Moment hierarchy for the mixed-spin (1/2, 2) Heisenberg model on the J₁–J₂ Lieb lattice, J = (1, 1)

Spins 1/2 (A sites) and 2 (B sites) sit on the infinite J₁–J₂ Lieb lattice. Its 2D cell has three sites (A1, A2, B), and B(0,1) is B shifted by (0,1) cells. Each cell's eight bonds form two symmetry classes:
class 1, J₁ = 1: A1–B, A1–B(0,1), A2–B, A2–B(1,0) (first neighbours, making a connected net)
class 2, J₂ = 1: A1–A2, A1–A2(−1,0), A1–A2(0,1), A1–A2(−1,1) (second neighbours, making a connected net)
H = Σ J Sᵢ·Sⱼ counts each bond once, with ħ = 1. Bound the ground-state energy per site, e.

Bounds and proved ranges are rounded outwards (lower ends down, upper ends up), and a tiny safety margin can shift even round values. Gaps and percentages come from the printed numbers.

Let c₁, c₂ be the means of ⟨S·S⟩ over each class. Then e = (4/3)c₁ + (4/3)c₂. Squares give a first bound. Their four-spin terms cancel by S×S = iS, and an unbonded pair is given its extreme S·S.
Let S be A1's spin, and L₁ the sum over B, B(0,1) and L₂ the sum over A2, A2(−1,0), A2(0,1), A2(−1,1). For U = −5S − 0.5 L₁ + iS×L₁ and V = 2.5 + S·L₁,
  0 ≤ U†·U + V² = 25 + 18S·L₁ + L₁².
On average S·L₁ = 2c₁ and L₁² ≤ 20, so 36c₁ ≥ −45.
Let S be B's spin, and L₁ the sum over A1, A1(0,−1), A2, A2(−1,0). For U = 1.7 S + 3L₁ + iS×L₁ and V = 5 + S·L₁,
  0 ≤ U†·U + V² = 42.34 + 21.8 S·L₁ + 15L₁².
On average S·L₁ = 4c₁ and L₁² ≤ 4 + 8c₂, so 87.2 c₁ + 120c₂ ≥ −102.34.
Multiplying by 0.01012 and 1/90 and adding gives e ≥ −1.59252 + R, with the remainder R = 0.00013 c₁ (rounded away from zero). Since c₁ ≥ −3/2, R ≥ −0.0002. So e ≥ −1.5928.

Any state bounds e from above. These repeat a unit along the given cell vectors, perhaps with commuting or disjoint gates on top, so that interval arithmetic can evaluate them on the infinite lattice.
optimized unit | repeated by | e ≤
three unentangled spins | (1,0) (0,1) | −1 + 10⁻⁶
three spins with 8 commuting gates exp(−iθSᶻSᶻ), one a bond, in local axes | (1,0) (0,1) | −1.2866
one 11-site and one 10-site cluster | (3,−1) (1,2) | −1.2585
one 11-site and one 10-site cluster joined by four 3-site gates | (3,−1) (1,2) | −1.3475

The matrix ⟨P†Q⟩ over any list of operators is positive semidefinite in every state. A ground state averaged over symmetries keeps its energy, so entries can be equated under translations and 8 point operations, and many vanish or coincide by spin symmetries and time reversal. Optimizing over the remaining entries, or moments, is a semidefinite program, whose dual certificate is verified in interval arithmetic. Lists are centred on A1 and B, with 1 included, and reach is the sum of an operator's sites' distances from the centre, in bonds. For example, with A1, B, A2 as sites 0 to 2, the matrix's real part, summed over components, includes
P \ Q | S₀ | S₁ | S₂ | iS₀×S₁ | iS₀×S₂
S₀ | 3/4 | c₁ | c₂ | −c₁ | −c₂
S₁ | c₁ | 6 | c₁ | c₁ | 0
S₂ | c₂ | c₁ | 3/4 | 0 | c₂
iS₀×S₁ | −c₁ | c₁ | 0 | 3 − (1/2)c₁ | (1/2)c₁
iS₀×S₂ | −c₂ | 0 | c₂ | (1/2)c₁ | 3/8 − (1/2)c₂

rung | operators added (how many at each centre) | moments | e ≥ | relative gap to −1.3475 | uncertified c₁, c₂ | seconds
1 | Sᵢ to reach 1 (7+5) | 7 | −2.0001 | 48% | −1.50, −0.0002 | <0.1
2 | Sᵢ to reach 4 (61+61) | 67 | −2.0001 | 48% | −1.50, −0.0004 | <0.1
3 | Sᵢ·Sⱼ on bonds to reach 4 (36+32) | 133 | −1.5448 | 15% | −1.16, 0.00 | <0.1
4 | Sᵢ×Sⱼ on bonds to reach 6 (78+72) | 444 | −1.4109 | 4.7% | −1.21, 0.16 | 0.6
5 | rank-2 SᵢSⱼ on bonds to reach 4 (36+32) | 444 | −1.4109 | 4.7% | −1.21, 0.16 | 0.7
6 | products of spins two steps apart to reach 2 (69+42) | 1025 | −1.3787 | 2.3% | −1.18, 0.15 | 2
7 | three-spin products to reach 2 (60+24) | 1389 | −1.3696 | 1.6% | −1.18, 0.15 | 3
8 | Sᵢ·Sⱼ on bonds to reach 6 (78+72); Sᵢ×Sⱼ on bonds to reach 8 (136+136); rank-2 SᵢSⱼ on bonds to reach 6 (78+72); products of spins two steps apart to reach 3 (117+114); three-spin products to reach 4 (220+184) | 4497 | −1.3639 | 1.2% | −1.18, 0.16 | 50
Rank 2 is the symmetric traceless part of the tensor product, and pairs two steps apart get all three products. Three-spin products live on connected triples, as Sᵢ(Sⱼ·Sₖ) and Sᵢ·(Sⱼ×Sₖ). The levels of a two-arm star require 2c₁ ≥ −2.5, but rungs 1 and 2 have −3.00 and −3.00. Rung 3 has −2.32.

Starting from rung 7's −1.3696, each group of operators is either dropped or extended by one shell, and the extensions' gains were used to choose rung 8:
operators | e ≥ if dropped | next reach (how many) | moments | e ≥ if extended
Sᵢ | −1.3812 | 5 (91+85) | 1741 | −1.3695
Sᵢ·Sⱼ on bonds | −1.3715 | 5 (66+60) | 1545 | −1.3690
Sᵢ×Sⱼ on bonds | −1.3803 | 7 (120+108) | 1802 | −1.3690
rank-2 SᵢSⱼ on bonds | −1.3696 | 5 (66+60) | 1545 | −1.3696
products of spins two steps apart | −1.3746 | 3 (117+114) | 1670 | −1.3691
three-spin products | −1.3787 | 3 (140+88) | 1783 | −1.3665
Dropping Sᵢ costs most, 0.0116 or 52% of that rung's gap. Of the extensions that were run, that of three-spin products gains most, 0.0031 or 14% of that rung's gap. Adding Sᵢ·Sⱼ on bonds gained 0.4553 at first, but only 0.0019 of that is lost by dropping them now.

Rung 8 raises the −1.5928 worked out above to −1.3639, with a separate certificate that isn't printed. So −1.3639 ≤ e ≤ −1.3475, which is 0.3475 to 0.3639 below the unentangled state's −1. Diagonalizing 12 sites with periods (2,0) (0,2) gives an uncertified −1.3793, which the lower bound rules out for the infinite lattice. Minimizing and maximizing a mean under rung 7 and e ≤ −1.3475 bounds it too.
symmetry-averaged mean | rung 8, uncertified | best trial state | proved range
c₁ | −1.181 | −1.192 | −1.218 to −1.076
c₂ | 0.158 | 0.182 | 0.065 to 0.208
S·S on A1–A1(1,0) (2 steps) | 0.096 | not run | −0.046 to 0.180
S·S on A1–A1(0,1) (2 steps) | 0.203 | not run | 0.139 to 0.238
S·S on A1–B(0,−1) (3 steps) | −0.699 | not run | −0.944 to −0.342
S·S on A1–A2(1,0) (3 steps) | 0.119 | not run | 0.000 to 0.196
S·S on A1–A1(2,0) (4 steps) | 0.121 | not run | not run

At other values of J₂, rung 7 and a state with commuting gates, its repeating unit and angles chosen afresh for each row, give these bounds, beside the rung's uncertified means:
J₂ | e ≥ | e ≤ | relative gap | c₁ | c₂ | S·S on A1–A1(1,0)
0.25 | −1.5550 | −1.5002 | 3.7% | −1.22 | 0.20 | 0.16
0.5 | −1.4883 | −1.4280 | 4.2% | −1.21 | 0.20 | 0.15
0.75 | −1.4256 | −1.3568 | 5.1% | −1.20 | 0.18 | 0.12
1.25 | −1.3271 | −1.2200 | 8.8% | −1.11 | 0.09 | 0.04
1.5 | −1.3130 | −1.1877 | 11% | −0.96 | −0.01 | 0.004
2 | −1.3807 | −1.2236 | 13% | −0.70 | −0.17 | 0.03